Temple's bound or Lehmann's? The π and unpaired electrons of the radical [CH]=NON=C with its N4–C5 bond stretched to 2.90 Å

The radical C₂H₃N₂O (SMILES [CH]=NON=C, with its heavy atoms numbered from the left), with its N4–C5 bond stretched from 1.25 to 2.90 Å. Bond lengths in Å: C1–N2 1.24. We keep 7 electrons in 6 atom-centred combinations of ROHF/6-31G orbitals of the doublet, and freeze the other 30. They are 1 = p(O), 2 = p(C1), 3 = p(N2), 4 = p(N4), 5 = p(C5), 6 = sp(C1).
H = Σ h_pq E_pq + ½ Σ (pq|rs) (E_pq E_rs − δ_qr E_ps), where E_pq = a†_p↑ a_q↑ + a†_p↓ a_q↓. It is defined by these rounded integrals, in millihartree, with h_pq = h_qp and (pq|rs) = (qp|rs) = (rs|pq). Any others are small, and are set to zero.
h11 = −2611, h22 = −2004, h33 = −2315, h44 = −2006, h55 = −1326, h66 = −2100, h12 = 1, h13 = −94, h14 = −107, h15 = −1, h23 = −148, h25 = 2, h34 = 1, h35 = 2, h45 = 5
(11|11) = 824, (11|22) = 213, (11|33) = 345, (11|44) = 344, (11|55) = 137, (11|66) = 239, (22|22) = 617, (22|33) = 356, (22|44) = 177, (22|55) = 155, (22|66) = 507, (33|33) = 755, (33|44) = 209, (33|55) = 131, (33|66) = 359, (44|44) = 698, (44|55) = 181, (44|66) = 198, (55|55) = 557, (55|66) = 169, (66|66) = 544
(13|13) = 2, (14|14) = 3, (16|16) = 2, (23|23) = 5, (26|26) = 38, (36|36) = 7
(11|12) = 2, (11|13) = −10, (11|14) = −11, (11|15) = 2, (11|23) = −3, (11|45) = −4, (22|12) = 4, (22|13) = −3, (22|23) = −7, (22|24) = −4, (22|25) = −6, (33|12) = 2, (33|13) = −7, (33|14) = −2, (33|23) = −15, (33|24) = −2, (33|25) = −2, (33|34) = 3, (44|13) = −2, (44|14) = −2, (44|24) = −3, (44|34) = 3, (44|45) = −14, (55|15) = 5, (55|25) = −4, (55|45) = −11, (66|12) = 4, (66|13) = −2, (66|23) = −11, (66|24) = −3, (66|25) = −4
(26|36) = −3

The aim is a narrow proved window on the lowest doublet level of one symmetry. The exact low levels and their states were computed first, by diagonalization. No proof relies on them, but they were used to pose the problem, and help to choose the symmetry, where to start, which bounds to try or keep and when to stop. A ket such as |2uuddu⟩ is the normalized, spin-adapted configuration with those occupations n1, n2, …, where u and d are single electrons that raise and lower the running spin by ½ (Condon–Shortley phases, creators in orbital order). Numbers are shown rounded, so 0.00 need not be exactly zero, and bounds are rounded outwards. Any number whose inputs aren't all shown comes from unrounded values, and a list of the lowest or largest may stop within a tie.

Setting up
Every term of H conserves the parity of n6. E₁ ≤ E₂ ≤ … are the levels of H on the 95 doublet configurations of 7 electrons with n6 odd.
Measure energies from ⟨2ududu|H|2ududu⟩ = −9175.5. The mean field of |2ududu⟩, F_pq = h_pq + Σ_r n_r [(pq|rr) − ½(pr|rq)], has F11 = −512.5, F22 = −96, F33 = −200.5, F44 = −207, F55 = −137.5, F66 = −141.5, F12 = 11, F13 = −114.5, F14 = −121, F23 = −174.5, F24 = −8.5, F25 = −9 and F45 = −15.5, with the rest at most 4 in size.
The lowest diagonal energies:
  ⟨2uuddu|H|2uuddu⟩ = −2(23|23) = −2·5 = −10
  |2uduud⟩ at 0, |2ududu⟩ at 0, |2uudud⟩ at 20, |2uuudd⟩ at 27.5

A trial state for E₁
Let ψ be the normalized lowest state in a trial space of selected configurations, with the mean μ (an upper bound), the residual r = (H − μ)ψ and the variance σ² = |r|². Select |2ududu⟩. Then μ = 0.0 and σ² = 153000. Adding a configuration f, with residual r and Δ = H_ff − μ, should lower μ by the second-order gain √(Δ²/4 + r²) − Δ/2 ≈ r²/Δ. Each addition cancels its share of σ², but brings new residuals.
Candidates to add:
  |220udu⟩ (p(N2) → p(C1)): r = −241, Δ = 429.5, gain 108, share 38%
  |202udu⟩ (p(C1) → p(N2)): r = −252, Δ = 220.5, gain 165, share 42%
  |ud2udu⟩ (p(O) → p(N2)): r = 118, Δ = 338, gain 37, share 9%
  |uud2du⟩: r = 105.7, Δ = 311.5, gain 32, share 7%
Add |220udu⟩, |202udu⟩ and |ud2udu⟩, the best three of these for μ. Then μ = −247.4 and σ² = 24600. If the first level is E and the second is at least β > μ, then ⟨(H − E)(H − β)⟩ ≥ 0 gives Temple's bound E ≥ μ − σ²/(β − μ), whose last term is the loss.

How many states to follow
The eigenvalues θ₁ ≤ θ₂ ≤ … of H in a trial space of selected configurations (Ritz values) bound the levels from above. Their unit vectors φ_k, with the largest coefficient positive, have residuals r_k = (H − θ_k)φ_k outside that space. Select |2uuddu⟩, |2uduud⟩, |2ududu⟩, |220udu⟩, |202udu⟩, |ud2udu⟩, |202uud⟩ and |220uud⟩. Their matrix's lower triangle:
  |2uuddu⟩: −10
  |2uduud⟩: −15.5, 0
  |2ududu⟩: 0, 0, 0
  |220udu⟩: 0, 0, −241.12, 429.5
  |202udu⟩: 0, 0, −252.44, 5, 220.5
  |ud2udu⟩: 0, 0, 118, 0, 15.6, 338
  |202uud⟩: 2.1, −252.4, 0, 0, 0, 0, 220.5
  |220uud⟩: −2.1, −241, 0, 0, 0, 0, 5, 429.5
The lowest Ritz values are −247.45, −229.0, −9.5 and 293.4, and |r₁|² = 24600. As no β can pass θ₂, Temple's bound for φ₁ must lose at least 24600/18 = 1300. Lehmann's bound is Temple's for m states at once. If level m + 1 is at least β > θ_m, then levels 1 to m are at least the eigenvalues, in order, of the matrix L_kl = θ_k δ_kl − r_k·r_l/√((β − θ_k)(β − θ_l)).
Up to E₅, the exact levels have gaps of over 25 above E₂ and E₃. A proof was sought for each. To show Lehmann's bound, the gap above E₂ was picked, by comparing the results for two or more states. So follow two states.

A lower bound on E₃
The bootstrap with a penalty was tried first, without success. Gershgorin's theorem, with positive weights w, comes from a square (w_g c_f ± w_f c_g)² in the amplitudes of each two coupled configurations. Outside a chosen model space, it puts H above the diagonal matrix G_f = H_ff − R_f/w_f, with R_f = Σ |H_fg| w_g over the others outside. If the model space has m configurations, then by min-max level m + 1 is at least the lowest row G_f.
Take |2ududu⟩ and |2uduud⟩ as the model space. Equal weights give:
  |2uuddu⟩: −10 − (118 to |uu2ddu⟩ + 106 to |udu2du⟩ + 61 to |uud2du⟩ + 127 to 15 others) = −422
  |2uudud⟩: 20 − (118 to |uu2dud⟩ + 106 to |udu2ud⟩ + 61 to |uud2ud⟩ + 132 to 20 others) = −397
  |uud2du⟩: 311.5 − (215 to |u022du⟩ + 205 to |u202du⟩ + 138.4 to |2u02du⟩ + 326 to 16 others) = −573
  |uudd2u⟩: 519 − (215 to |u02d2u⟩ + 205.1 to |u20d2u⟩ + 147 to |2ud02u⟩ + 530.1 to 16 others) = −578.2
The other 89 rows are at least −544. So E₃ ≥ −579. No weights can lift every row above a configuration's second-order energy, the lowest root of t = H_ff − Σ H_fg²/(H_gg − t), since each neighbour g needs w_g ≥ |H_fg| w_f/(H_gg − t). The lowest root, for |2uuddu⟩, is t = −10 − 118²/(341 − t) − 106²/(304.5 − t) − 61²/(311.5 − t) − … = −90. The true limit for weights is −176 (computed), the lowest level outside the model space if every coupling is made negative. To reach a target t, start at w = 1 and keep raising each weight to the first whole number above R_f/(H_ff − t).
Take the target t = −180, which bisection finds to be the highest multiple of 10 that weights of up to 200 reach. 20 rows fall short, the worst needing 412/170 = 2.4 for |2uuddu⟩, 417/200 = 2.1 for |2uudud⟩ and 884/491.5 = 1.8 for |uud2du⟩. The weights settle at 132 for |2uuddu⟩; 90 for |2uudud⟩; 72 for |uud2du⟩; 64 for |udu2du⟩; 57 for |uu2ddu⟩; 53 for |uud2ud⟩; 50 for |u022du⟩; 2 to 48 for 81 more; 1 elsewhere. For example:
  |2uuddu⟩: −10 − (106·64 to |udu2du⟩ + 118·57 to |uu2ddu⟩ + 8843 to 16 others)/132 = −179
  |2uudud⟩: 20 − (105.7·48 to |udu2ud⟩ + 118·40 to |uu2dud⟩ + 8151 to 21 others)/90 = −179
So E₃ ≥ −180.

Trial states for E₁
Select |2uuddu⟩, |2uduud⟩, |2ududu⟩, |220udu⟩, |202udu⟩, |ud2udu⟩, |202uud⟩ and |220uud⟩, and follow two states. Then θ = (−247.4, −229.0) and |r|² = (24600, 30000). Here φ₁ = 0.83|2ududu⟩ + 0.45|202udu⟩ + 0.29|220udu⟩ − 0.18|ud2udu⟩; φ₂ = 0.83|2uduud⟩ + 0.46|202uud⟩ + 0.30|220uud⟩ + 0.06|2uuddu⟩. With β = −180, L11 = −247.45 − 24600/67.45 = −612.2, L22 = −229.04 − 30040/49.04 = −841.6 and L12 = 12.3/√(67.45·49.04) = 0.21. Its eigenvalues give E₁ ≥ −842 and E₂ ≥ −613. From here, aim for a window of at most 2 on E₁.
Large residuals:
  |u2duud⟩: H_ff = 507.5, r₁ = 0, r₂ = −0.30·161 − 0.83·13 = −59
  |u2dudu⟩: H_ff = 507.5, r₁ = −0.29·161 − 0.18·182.5 − 0.83·13 = −90, r₂ = 0
  |u202ud⟩: H_ff = 842.5, r₁ = 0, r₂ = 0.30·120 = 36
  |ud2uud⟩: H_ff = 338, r₁ = 0, r₂ = 0.83·118 + 0.46·16 = 105
  |uud2ud⟩: H_ff = 336, r₁ = 0, r₂ = 0.83·106 = 88
  |udu2ud⟩: H_ff = 311.5, r₁ = 0, r₂ = −0.83·61 = −51
  |u022ud⟩: H_ff = 435.5, r₁ = 0, r₂ = 0.46·124 = 57
This step's goal is to bring the window on E₁ below 1.8. Steps of up to six configurations were tried, but the best of each size falls short of that, so settle for a smaller one. Add |u2duud⟩, |u2dudu⟩, |ud2uud⟩ and |uud2ud⟩, the best four of these for the window on E₁. Then θ = (−271.6, −259.2) and |r|² = (16600, 16900). With β = −180, L11 = −271.6 − 16600/91.6 = −453, L22 = −259.2 − 16890/79.2 = −472 and L12 = 224/√(91.6·79.2) = 2.6. Its eigenvalues give E₁ ≥ −473 and E₂ ≥ −453. Choosing by |r₂| gives θ = (−281.9, −247.4), |r|² = (13300, 24600), E₁ ≥ −613.
Large residuals:
  |2u20du⟩: H_ff = 516.5, r₁ = 0.23, r₂ = −23
  |2ud20u⟩: H_ff = 377, r₁ = 0, r₂ = −19
  |2uuudd⟩: H_ff = 27.5, r₁ = −9.2, r₂ = 17
  |u202du⟩: H_ff = 840.5, r₁ = −0.15, r₂ = 37
  |uud2du⟩: H_ff = 311.5, r₁ = −5.8, r₂ = 84
  |udu2du⟩: H_ff = 304.5, r₁ = −7.5, r₂ = −49
  |u022ud⟩: H_ff = 435.5, r₁ = 80, r₂ = 0
  |u022du⟩: H_ff = 433.5, r₁ = 0.15, r₂ = 52
  |022udu⟩: H_ff = 1470.5, r₁ = 0, r₂ = −24
This step's goal is to bring the window on E₁ below 1.8. Steps of up to six configurations were tried, but the best of each size falls short of that. Add all but |2u20du⟩, |2ud20u⟩ and |022udu⟩, the best six of these for the window on E₁. Then θ = (−297.0, −282.3) and |r|² = (4840, 13200). With β = −180, L11 = −296.96 − 4840/117 = −338, L22 = −282.3 − 13200/102.3 = −411 and L12 = 668/√(117·102.3) = 6.1. Its eigenvalues give E₁ ≥ −412 and E₂ ≥ −338. Choosing by |r₂| gives θ = (−296.8, −271.8), |r|² = (4310, 16500), E₁ ≥ −452.
The largest |r| are 70 on |u202ud⟩, 66 on |udu2ud⟩ and 41 on |0u22ud⟩. Totals above each cut:
  above 20: nine configurations, gain 1.8, 14, share 44%, 94%
  above 10: 22 configurations, gain 4.8, 15, share 92%, 98%
  above 5: 30 configurations, gain 5.1, 15, share 97%, 99.6%
  above 3: 39 configurations, gain 5.2, 15, share 99.3%, 99.8%
Here the gains are second-order estimates, and the shares are parts of |r|², for each state in turn. This step's goal is to bring the window on E₁ below 1.8. Of the cuts on |r| that were tried (50, 30, 20, 10 and 5), take the highest that meets the goal. Add all above 5, and then any whose new residuals are above it, which takes the trial space from 18 to 63 configurations. Then θ = (−305.68, −300.99) and |r|² = (141, 60.8). With β = −180, L11 = −305.68 − 141/126 = −306.80, L22 = −300.987 − 60.8/121 = −301.49 and L12 = −11.6/√(126·121) = −0.094. Its eigenvalues give E₁ ≥ −306.81 and E₂ ≥ −301.49.

Result
Here φ₁ = 0.74|2ududu⟩ + 0.40|202udu⟩ + 0.28|220udu⟩ − 0.23|uud2du⟩ + …; φ₂ = 0.75|2uduud⟩ + 0.40|202uud⟩ + 0.28|220uud⟩ − 0.21|uud2ud⟩ + ….
So E₁ lies in [−306.81, −305.68], a window of 1.13. Also E₂ lies in [−301.49, −300.98]. Diagonalization gives E₁ = −305.81, E₂ = −301.08 and E₃ = −123 (computed). Even with the exact E₂ as β, Temple's bound for φ₁ would lose 141/4.6 = 31.